Certified bond orders and charges of a C₁₂H₁₂ hydrocarbon with one pentagon in the Hubbard model

The molecule is C₁₂H₁₂, with the SMILES C=CC1=CC=CC1=C(C=C)C=C. Its 12 carbons, numbered in that order, have one π orbital each, and the 12 bonds are 1–2–…–10, 11–12, 3–7 and 8–11. The Hamiltonian is H = −Σ tᵢⱼhᵢⱼ + U Σ nᵢ↑nᵢ↓, where hᵢⱼ = Σσ (c†ᵢσ cⱼσ + h.c.) hops along a bond. The hopping tᵢⱼ is 0.9 on 2–3, 3–7, 4–5, 6–7, 8–9 and 8–11, and 1.1 on the other bonds, with U = 1.5.

Consider the lowest state of this finite lattice model with 12 π electrons and total spin S = Sᶻ = 0, or the equal mixture if there are several. We bound its expectation values of 12 local operators X, such as h₁₂, n₆, n₁₀↑n₁₀↓ and S₁·S₂. A bond's order is ⟨hᵢⱼ⟩/2.

Bounds are rounded outwards (lower ones down, upper ones up). Ratios and percentages come from the printed numbers.

The Hückel levels are −2.288, −1.732, −1.306, −1.100, −0.720, −0.569, 0.221, 0.975, 1.100, 1.465, 1.791 and 2.164, so 12 free electrons close a shell below a gap of 0.790. Atom by atom, the frontier orbitals are (0.50, 0.26, −0.45, −0.37, 0.31, 0.47, −0.09, −0.06, 0.03, 0.07, 0.03, 0.07) at −0.569 and (0.22, −0.04, −0.26, 0.28, 0.25, −0.28, −0.24, 0.49, 0.08, −0.42, 0.08, −0.42) at 0.221. A Lanczos vector of spin 0 over 853,776 determinants shows that the lowest singlet has ⟨H⟩ ≤ −11.4539, against −10.9112 for the best determinant found, a correlation energy of 0.5427. So that singlet's ⟨X⟩ lies between the least and greatest values over all moments that obey its ceiling on ⟨H⟩, make ⟨A†B⟩ a positive semidefinite matrix, and have ⟨A†Z⟩ = 0 for Z = Σnᵢ − 12 and the total Sᶻ and S⁺. They are also invariant under spin rotations and the symmetry (9↔11, 10↔12). A and B run over 1, cᵢσ, nᵢ, nᵢ↑nᵢ↓, cᵢ↑cᵢ↓ and the spins Sᵢ and the families below, together with adjoints, spin-rotated images and i ↔ j.

level | added | moments | ⟨H⟩ ≥ | room under the ceiling | room/correlation energy | seconds for all X
1 | nᵢ↓cᵢ↑ on the 12 atoms | 496 | −11.7520 | 0.2981 | 55% | 5.6
2 | Sᶻᵢcⱼ↑ + S⁻ᵢcⱼ↓ on the 12 bonds | 1010 | −11.5694 | 0.1155 | 21% | 26
3 | c†ⱼ↓cᵢ↑cᵢ↓ on the 12 bonds | 1800 | −11.5578 | 0.1039 | 19% | 100
4 | stationarity conditions, ⟨[H, A†B]⟩ = 0, true of any eigenstate, for A and B of the form cᵢ↑ or nᵢ↓cᵢ↑ | 1920 | −11.5490 | 0.0951 | 18% | 130

Each end of each interval on ⟨X⟩ has its own verified certificate.

X | free electrons | level 1 | level 2 | level 3 | level 4 | symmetry-averaged trial state
h₁₂ | 1.841 | [1.05, 1.99] | [1.38, 1.94] | [1.405, 1.930] | [1.542, 1.819] | 1.764
h₂₃ | 0.753 | [0.09, 1.42] | [0.33, 1.17] | [0.351, 1.143] | [0.558, 0.927] | 0.718
h₃₄ | 1.511 | [0.63, 1.83] | [1.07, 1.74] | [1.102, 1.728] | [1.239, 1.614] | 1.517
h₃₇ | 0.793 | [0.06, 1.40] | [0.30, 1.15] | [0.322, 1.126] | [0.505, 0.953] | 0.715
h₄₅ | 0.949 | [0.18, 1.59] | [0.43, 1.31] | [0.455, 1.281] | [0.622, 1.083] | 0.838
h₁₂ − h₃₇ | 1.048 | [0.09, 1.72] | [0.49, 1.49] | [0.527, 1.460] | [0.756, 1.248] | 1.049
n₆ | 1.074 | [0.62, 1.44] | [0.79, 1.31] | [0.811, 1.287] | [0.953, 1.128] | 1.053
n₈ | 0.830 | [0.54, 1.34] | [0.66, 1.16] | [0.680, 1.142] | [0.832, 0.995] | 0.899
n₃↑n₃↓ | 0.283 | [0.00, 0.49] | [0.08, 0.38] | [0.092, 0.370] | [0.145, 0.281] | 0.227
n₁₀↑n₁₀↓ | 0.202 | [0.02, 0.34] | [0.062, 0.257] | [0.067, 0.252] | [0.121, 0.184] | 0.153
S₁·S₂ | −0.318 | [−0.66, 0.66] | [−0.55, −0.26] | [−0.541, −0.278] | [−0.453, −0.351] | −0.425
S₃·S₇ | −0.059 | [−0.62, 0.62] | [−0.26, 0.07] | [−0.244, 0.054] | [−0.228, 0.044] | −0.059

Level 1 proves that bond 1–2 has a higher order than 3–7. Level 4 proves that the interaction lowers ⟨n₁₀↑n₁₀↓⟩, that the interaction lowers ⟨S₁·S₂⟩ and that atom 8 has a positive π charge. No level proves that atom 6 has a negative π charge, as in the trial state. Subtracting level 4's intervals of h₁₂ and h₃₇ would give [0.589, 1.314], 1.47 times as wide as bounding the difference itself. Stationarity narrows the intervals by 9% for S₃·S₇ up to 66% for n₁₀↑n₁₀↓.

A worse trial state raises the ceiling. At level 3 the interval for h₃₇ then grows like this:

ceiling raised by | room | interval | width/√room
0 | 0.1039 | [0.322, 1.126] | 2.5
0.1 | 0.2039 | [0.157, 1.271] | 2.5
0.3 | 0.4039 | [−0.078, 1.461] | 2.4
2 | 2.1039 | [−1.115, 1.975] | 2.1

From the first row to the third, the width goes as the room to the power 0.48, near the ½ expected if the least energy at fixed ⟨X⟩ is quadratic in ⟨X⟩.